A bulk donor with Rashba coupling, in an in-plane Zeeman field

In effective atomic units, H = ½p² + (σ_xp_y − σ_yp_x) − σ_x − 1/r, with Pauli matrices σ. Enclose E, the lowest level with even parity under x → −x combined with σ_x and even parity in z, in the 3D continuum.

Bounds are rounded outwards (lower ones down, upper ones up). Gaps and percentages come from the printed numbers.

Without the attraction, H₀ has the lowest band ½p² − √((p_y − 1)² + p_x²). At its minimum the spin lies along the field, and the energy is E₀ = −1²/2 − 1 = −1.5. Below, a label (m, spin) stands for its normalized projection on the mirror sector, so that m = 0 with ↑ has the spinor (|↑⟩ + |↓⟩)/√2.

Absorbing the coupling into a matrix gauge field costs at most (1 + 1)/2, so the diamagnetic inequality gives E ≥ −0.5 − 1 − 1 = −2.5. Giving 0.245p² to the attraction puts its lowest level in this sector, n = 1, at −0.5/0.49. Then the band of H₀ − 0.245p² starts at −1²/1.02 − 1 = −101/51. Together, E ≥ −3.0009. From above, the trial function e^(−λr) with nℓ, m, spin = 1s, 0, ↑ has ⟨H⟩ = 0.5λ² − λ − 1, and λ = 1 gives E ≤ −1.5.

To prove E ≥ ε, show that H − ε has no negative eigenvalue. For a share t of the kinetic energy, write H − ε = [t(p² + λ²)/2 − 1/r] + W. The bracket is diagonal in the Sturmians, which are Coulomb functions with the common exponent λ and ⟨1/r⟩ = 1. Its entries are tλn − 1, with n = radial nodes + ℓ + 1, so only the first few are negative. If W ≥ 0, then W ≥ WP(PWP)⁻¹PW for any projector P (Aronszajn), and with P on a few Sturmians that leaves a finite matrix. For one function φ, with w = ⟨s, Wφ⟩ on each Sturmian s, the determinant changes sign, so that one negative eigenvalue is lifted, if ⟨φ, Wφ⟩ + Σw²/(tλn − 1) < 0. Sturmians left out of a table have w = 0.

Take t = 0.39, λ = 1.8 and ε = −2.49. Then the band of H₀ − 0.195p² starts at −1²/1.22 − 1 = −111/61. That is at least ε + tλ²/2 = −1.8582, so W ≥ 0. For the single Sturmian φ with nℓ, m, spin = 1s, 0, ↑,
  Wφ = [1.098/r + 0.87 + (σ_xp_y − σ_yp_x) − σ_x]φ.
The table has each operator's element between s and φ at λ = 1. By scaling, w is their sum with the weights 0.87/1.8 ≈ 0.48333, 1 and −1/1.8 ≈ −0.55556, plus 1.098 for s = φ.
s (nℓ, m, spin) | overlap | σ_xp_y − σ_yp_x | σ_x | w | tλn − 1 | w²/(tλn − 1)
1s, 0, ↑ | 1 | 0 | 1 | 1.026 | −0.298 | −3.532
2s, 0, ↑ | −√2/2 | 0 | −√2/2 | 0.05107 | 0.404 | 0.0065
2p, 1, ↓ | 0 | −1 | 0 | −1.000 | 0.404 | 2.475
The last column and ⟨φ, Wφ⟩ = 1.026 add up to −0.025 < 0. That lifts the bracket's only negative entry, so E ≥ −2.49.

A mixture φ = Σ c·s does better, at t = 0.36, λ = 1.5 and ε = −2.26. Then the band of H₀ − 0.18p² starts at −1²/1.28 − 1 = −57/32. That covers ε + tλ²/2 = −1.855. With ⟨X⟩ for ⟨s, Xφ⟩ at λ = 1.5,
  w = ⟨s, Wφ⟩ = 0.96·n·c + 1.135⟨1⟩ + ⟨σ_xp_y − σ_yp_x⟩ − ⟨σ_x⟩.
s (nℓ, m, spin) | c | ⟨1⟩ | ⟨σ_xp_y − σ_yp_x⟩ | ⟨σ_x⟩ | w | tλn − 1 | w²/(tλn − 1)
1s, 0, ↑ | 10 | 6.667 | −3.000 | 6.667 | 7.500 | −0.46 | −122.3
2s, 0, ↑ | 0 | −4.714 | 0 | −4.714 | −0.6364 | 0.08 | 5.063
2p, 1, ↑ | 1 | 1.3333 | 0 | 4.0000 | −0.5667 | 0.08 | 4.014
2p, 1, ↓ | 3 | 4.000 | −10.00 | 1.333 | −1.033 | 0.08 | 13.34
3s, 0, ↑ | 0 | 0 | 1.732 | 0 | 1.732 | 0.62 | 4.838
3p, 1, ↑ | 0 | −0.6667 | 0 | −2.000 | 1.243 | 0.62 | 2.492
3p, 1, ↓ | 0 | −2.000 | 0 | −0.6667 | −1.603 | 0.62 | 4.145
3d, 2, ↓ | 0 | 0 | −2.000 | 0 | −2.000 | 0.62 | 6.452
3d, 0, ↑ | 0 | 0 | −2.449 | 0 | −2.449 | 0.62 | 9.674
Here Σ cw = 71.33 and the last column sums to −72.28. Their total is negative, so E ≥ −2.26.

Now P takes all Sturmians with n ≤ N. The upper bound is Rayleigh–Ritz's in the same shells, with its own λ, and both are checked in interval arithmetic.
N | functions | λ | t | lower | upper | gap/binding | seconds, given λ
1 | 1 | 1.7 | 0.42 | −2.47 | −1.50 | 1.6 | 0.01
2 | 4 | 1.7 | 0.32 | −2.20 | −1.96 | 0.41 | 0.009
3 | 10 | 1.5 | 0.33 | −2.118 | −2.061 | 0.097 | 0.01
5 | 35 | 1.5 | 0.317 | −2.0895 | −2.0872 | 0.0039 | 0.02
7 | 84 | 1.5 | 0.316 | −2.088506 | −2.088428 | 1.3e-4 | 0.03
10 | 220 | 1.5 | 0.31 | −2.08847298 | −2.08847252 | 7.8e-7 | 0.08
The binding energy obeys 0.58847252 ≤ E₀ − E ≤ 0.58847298, and relative gaps use its lower end. The earlier lower bounds fall short of the best upper one by 70% (diamagnetic inequality), 155% (shared kinetic energy), 68% (one-function projection) and 29% (mixture).

Perturbation theory from −1/2 adds −1 at first order, and −1 (ℓ = 1) at second order. Its total, −2.500, is below the best lower bound by 70% of the binding energy.

Keeping only the lowest angular momenta, at N = 7 and the same λ, with t searched afresh:
max ℓ | its weight in ψ at N = 10 (uncertified) | lower | upper
0 | 0.5685 | −2.50 | −1.49
1 | 0.3358 | −2.187 | −1.992
2 | 0.0774 | −2.112 | −2.069
3 | 0.0150 | −2.0922 | −2.0850
4 | 0.0027 | −2.08908 | −2.08782

The best Ritz function's moments (uncertified), with the first trial's in brackets, are ⟨1/r⟩ ≈ 1.14 (1.00), ⟨r⟩ ≈ 1.30 (1.50), ⟨σ_xp_y − σ_yp_x⟩ ≈ −1.14 (0) and ⟨σ_x⟩ ≈ 0.949 (1.00).

Varying the Zeeman field:
Zeeman field | E₀ | binding at least | at most
0 | −0.5 | 0.72324 | 0.72329
0.5 | −1 | 0.62489 | 0.62496
1 | −1.5 | 0.58847 | 0.58848
2 | −2.5 | 0.55661 | 0.55662
4 | −4.5 | 0.53326 | 0.53327

The sector's lowest level of H + gσ_x is concave in g, and its slope is the mean ⟨σ_x⟩. So the chords between lower bounds at ±g and E ≤ −2.08847252 enclose that mean.
g | lower at g | lower at −g | mean ≥ | ≤
0.3 | −1.80706648 | −2.37556555 | 0.938 | 0.957
0.03 | −2.06002298 | −2.11697784 | 0.9483 | 0.9502
0.003 | −2.08562546 | −2.09132105 | 0.94902 | 0.94951